Stability against breakup of charges (+4, −2, +1, −3) of masses (∞, 3, 1.5, 1) in a plane

Four point charges move in a continuous plane, with H = Σ pᵢ²/2mᵢ + Σᵢ<ⱼ qᵢqⱼ/rᵢⱼ and ħ = 1. Particles 1 to 4 have charges +4, −2, +1, −3 and masses ∞, 3, 1.5, 1. E is the bottom of the spectrum. Labels such as 12 name groups of particles. Is there a bound state, and by how much?

All bounds are rounded outwards (lower ones down, upper ones up). Percentages come from the printed numbers and, except the first trial function's, are rounded down.

By the HVZ theorem the continuum starts at the lowest breakup into two fragments. A trial energy proves binding only against lower bounds on those. A fragment with no attraction counts as 0, and a pair with attraction −g/r and ν = 1/mᵢ + 1/mⱼ has −2g²/ν. Triples are bounded below by a verified local energy (Barta) or by their pairs. Upper bounds come from Gaussians or from their own breakups. Rounded outwards:
12: g = 8, ν = 1/3, energy −384
14: g = 12, ν = 1, energy −288
23: g = 2, ν = 1, energy −8
34: g = 3, ν = 5/3, energy −10.8
123: [−384.73, −384.00], not shown to be below its pair 12
124: [−488.04, −485.81], at least 26% below its pair 12
134: [−288.47, −288.00], not shown to be below its pair 14
234: [−10.83, −10.80], not shown to be below its pair 34

The breakups are:
fragments | their charges | energy
124 + 3 | −1, +1 | [−488.04, −485.81]
12 + 34 | +2, −2 | −394.8
123 + 4 | +3, −3 | [−384.73, −384.00]
14 + 23 | +1, −1 | −296
134 + 2 | +2, −2 | [−288.47, −288.00]
234 + 1 | −4, +4 | [−10.83, −10.80]
13 + 24 | +5, −5 | 0
The lowest is 124 + 3. If the lowest breakup has oppositely charged fragments, their 1/r tail binds them. Here every breakup is of that type. So the system is bound whatever a trial function gives.

A first trial function is exp(−Σ aᵢⱼrᵢⱼ²), with a₁₂ = 880, a₁₄ = 69, a₂₃ = 1.2, a₃₄ = 0.43 and the rest zero. Its kinetic energy is Σaν ≈ (880 × 1/3 + 69 × 1 + 1.2 × 1 + 0.43 × 5/3) ≈ 364. Each ⟨1/r⟩ is √(2π/Ω), where Ω is the pair's resistance in a network of conductances aᵢⱼ: Ω₁₂ = 0.001136, Ω₁₃ = 0.6151, Ω₁₄ = 0.01443, Ω₂₃ = 0.6146, Ω₂₄ = 0.01555, Ω₃₄ = 0.6219. The potential energy is −8 × 74.37 + 4 × 3.196 − 12 × 20.87 − 2 × 3.197 + 6 × 20.10 − 3 × 3.179 ≈ −728. The total, about −364, is 25% short of −488.04.

Sums of such Gaussians, with every aᵢⱼ locally optimized as a random search adds terms, under a growing cap on their widths, give in ball arithmetic the upper bounds U. Margins are relative, and rounded down.
Gaussians | U | margin below −488.04 | below −485.81 (no proof) | seconds
1 | −364 | −25.5% | −25.1% | 0.02
3 | −453 | −7.18% | −6.76% | 0.06
8 | −482 | −1.24% | −0.785% | 0.2
20 | −487.55 | −0.101% | 0.358% | 0.9
60 | −488.59 | 0.112% | 0.572% | 2.4
200 | −488.73 | 0.141% | 0.601% | 10

U first passes −488.04 with 60 Gaussians. The system is bound, by at least 0.690. A separate splitting of H into triples gives E ≥ −494.5, so the binding energy is at most 8.69.

In the last trial state (⟨1/r⟩ is rounded so as to raise the energy, and ⟨r⟩ is uncertified):
pairs | qᵢqⱼ | ⟨1/r⟩ | ⟨r⟩ | ⟨r⟩ of the pair alone
12 | −8 | 89.895 | 0.0230 | 0.0208
13 | +4 | 4.9981 | 0.356 | –
14 | −12 | 33.446 | 0.0639 | 0.0417
23 | −2 | 5.0648 | 0.357 | 0.250
24 | +6 | 24.824 | 0.0714 | –
34 | −3 | 5.2498 | 0.360 | 0.278